Proving the ground-state spin of a dimer of σ-bonded four-orbital ions with three electrons as the crystal field varies

The cluster has eight orbitals and three electrons, with model parameters in eV:
- ions A and B: orbitals σ, a, b and c at ε = 0, with a, b and c raised by 0.5; U = 3, J = 0.7
Each atom has Σ εᵢnᵢ + U Σ nᵢ↑nᵢ↓, plus Kanamori's (U − 5J/2)nᵢnⱼ − 2J Sᵢ·Sⱼ + J(c†ᵢ↑c†ᵢ↓cⱼ↓cⱼ↑ + h.c.) for each pair of its orbitals. The hopping −t Σσ (c†ᵢσ cⱼσ + h.c.) has t = 0.6 for A(σ)–B(σ).

Let H(λ) be this Hamiltonian with λ eV added to the levels of A(σ) and B(σ). E(S) is the finite model's lowest energy with three electrons and total spin S. Which spin is lowest at each point of 0 ≤ λ ≤ 1?

Lower bounds are rounded down (after a tiny safety margin that can shift even round values), intervals where the spin is proved are rounded inwards, and those that contain a crossing outwards. Percentages come from the printed intervals.

Values on a grid prove nothing in between, but each E is a minimum of functions linear in λ, and so is concave. It therefore lies above the chord through any two lower bounds, between their points, and below the straight line ⟨H(λ)⟩ of any one trial state, whose slope is that state's occupation of the raised orbitals. The lower bounds below come from verified Cholesky factorizations (the numbers of multiplets are 168 for S = 1/2 and 56 for S = 3/2; 0.07 s in all), and the lines from the lowest state at each point, rounded upwards.

λ | E(1/2) ≥ | line above E(1/2) | E(3/2) ≥ | line above E(3/2)
0 | 1.0153 | 1.0154 + 1.9855λ | 1.2999 | 1.3001 + 1.0001λ
0.3 | 1.6102 | 1.0161 + 1.9808λ | 1.5999 | 1.3001 + 1.0001λ
0.5 | 1.9730 | 1.4731 + 1.0001λ | 1.7999 | 1.3001 + 1.0001λ
1 | 2.3999 | 2.4001 + 0.0001λ | 2.2999 | 1.3001 + 1.0001λ

Between λ = 0 and 0.3, the chord under E(3/2) minus the line 1.0154 + 1.9855λ above E(1/2) goes from 0.2845 to −0.01115, which gives S = 1/2 from 0 up to 0.288. Between λ = 0.3 and 0, the chord under E(1/2) minus the line 1.3001 + 1.0001λ above E(3/2) goes from 0.01007 to −0.2848, which gives S = 3/2 from 0.3 down to 0.28976. The points were chosen one at a time, each near the middle of a long stretch that was still open. Using every interval's chords and the lines from its two ends, they decide this much:

point added | proved | share of the range left open
0 and 1 | S = 1/2 on (0, 0.28); S = 3/2 on (0.75, 1) | 47%
0.5 | S = 1/2 on (0, 0.288); S = 3/2 on (0.312, 1) | 2.4%
0.3 | S = 1/2 on (0, 0.28935); S = 3/2 on (0.28976, 1) | 0.041%

The doublet and the quartet cross somewhere in 0.28935 ≤ λ ≤ 0.28976. At λ = 0.3 their lines' slopes are 1.9808 and 1.0001, so raising λ favours the quartet.